Eight bosons on Haldane's sphere at 2l = 7 with V₀ and V₂ repulsion

N = 8 bosons share the 8 orbitals of one Landau level on a sphere, a finite shell with l = 7/2. That is one flux quantum above the value 2l = N − 2 of the Moore–Read ν = 1 state. With n_m the number of pairs of angular momentum 2l − m (m even), and Haldane's pseudopotentials V_m as coefficients,
H = n₀ + 0.5 n₂.
Bound the ground-state energy E.

Bounds are rounded outwards (lower ones down, upper ones up), and the certificate's constant down. Gaps come from the printed numbers, and the shares of the excess are rounded to sum to 100%.

The 4 numbers n_m ≥ 0 sum to 28. Spread evenly over the pair states they give 15.94, the mean energy of all 6,435 states. The occupations 30001040 of the L_z orbitals give E ≤ 12.13. An unrestricted condensate (50 ms) gives E ≤ 13.21. The best vector in 289 occupation states (9 ms) gives E ≤ 10.45. Gaps to the best upper bound are given as shares of the 5.49 gained below that mean.

Minimizing ⟨H⟩ over mean n_m, under conditions that every state obeys, bounds E from below. The rank-k density multipole has the square G_k = 8 + 2 Σ R_k(m) n_m ≥ 0, where the 6j symbol in R_k(m) = 8(−1)^m{7/2 7/2 7−m; 7/2 7/2 k} makes it a polynomial in x = (7 − m)(8 − m)/31.5 − 1: R₁ = x, R₂ = (63 x² + 2 x − 21)/40.
With G₁ alone, the minimum 9.54 has n₀ = 105/11 and n₄ = 203/11, where R₁ ≈ 0.778, −0.619 and G₁ = 0. Dually, with rounded multipliers, every V_m ≥ 0.4431 + 0.7159 R₁, and Σ R_k n_m ≥ −4, so E ≥ 28·0.4431 − 4·0.7159 ≥ 9.54.
With G₁, …, G₄ alone, the minimum 10.00 has n₀ ≈ 7.49, n₂ = 196/39 and n₄ = 511/33, where R₄ ≈ 0.071, 0.446, −0.437 and G₁ = G₄ = 0. Dually, again with rounded multipliers, every V_m ≥ 0.4717 + 0.6670 R₁ + 0.1346 R₄, so E ≥ 28·0.4717 − 4·0.8016 ≥ 10.00.
Each row gives the bound, and the multipole that its minimum violates most, both from unrounded n_m.
conditions | E ≥ | gap | worst multipole | time
G_k, k ≤ 1 | 9.54 | 17% | G₄ = −6.8 | <1 ms
G_k, k ≤ 2 | 9.54 | 17% | G₄ = −6.8 | <1 ms
G_k, k ≤ 3 | 9.54 | 17% | G₄ = −6.8 | <1 ms
G_k, k ≤ 4 | 10.00 | 8.2% | all ≥ 0 | <1 ms

A rounded certificate for the full linear program subtracts
0.333 G₁ + 0.067 G₄
from H, leaving the constant −3.2000 and pair energies ≥ 0.4708. So E ≥ 28·0.4708 − 3.2000 ≥ 9.98. The best trial state's excess of 0.47 over that sits, by unrounded values, in G₄ (65%), G₁ (27%) and n₆ (4%), with the other 4% in smaller terms. The unrounded certificate, which isn't printed, proves the stronger 10.00.

In all, 10.00 ≤ E ≤ 10.45, with the lower bound from the unrounded certificate.

The mean n_m at each optimum, and the structure factor from all the unrounded n_m (uncertified):
m | x | spread evenly | linear program | best trial
0 | 0.78 | 11.67 | 7.49 | 6.43
2 | −0.05 | 8.56 | 5.03 | 8.04
4 | −0.62 | 5.44 | 15.48 | 13.38
6 | −0.94 | 2.33 | 0 | 0.15
G_k/8 for k = 1, …, 7, linear program: 0, 1.40, 2.94, 0, 1.44, 3.15, 1.84.
Best trial: 0.05, 0.89, 2.64, 0.56, 1.71, 2.96, 1.77.

With the same H and other fluxes:
2l | E ≥ | E ≤
5 | 13.00 | 13.40
6 | 11.73 | 12.27
7 | 10.00 | 10.45
8 | 7.91 | 8.73
The cusp E(6) + E(8) − 2E(7) lies between −1.26 and 1.00, which leaves its sign open.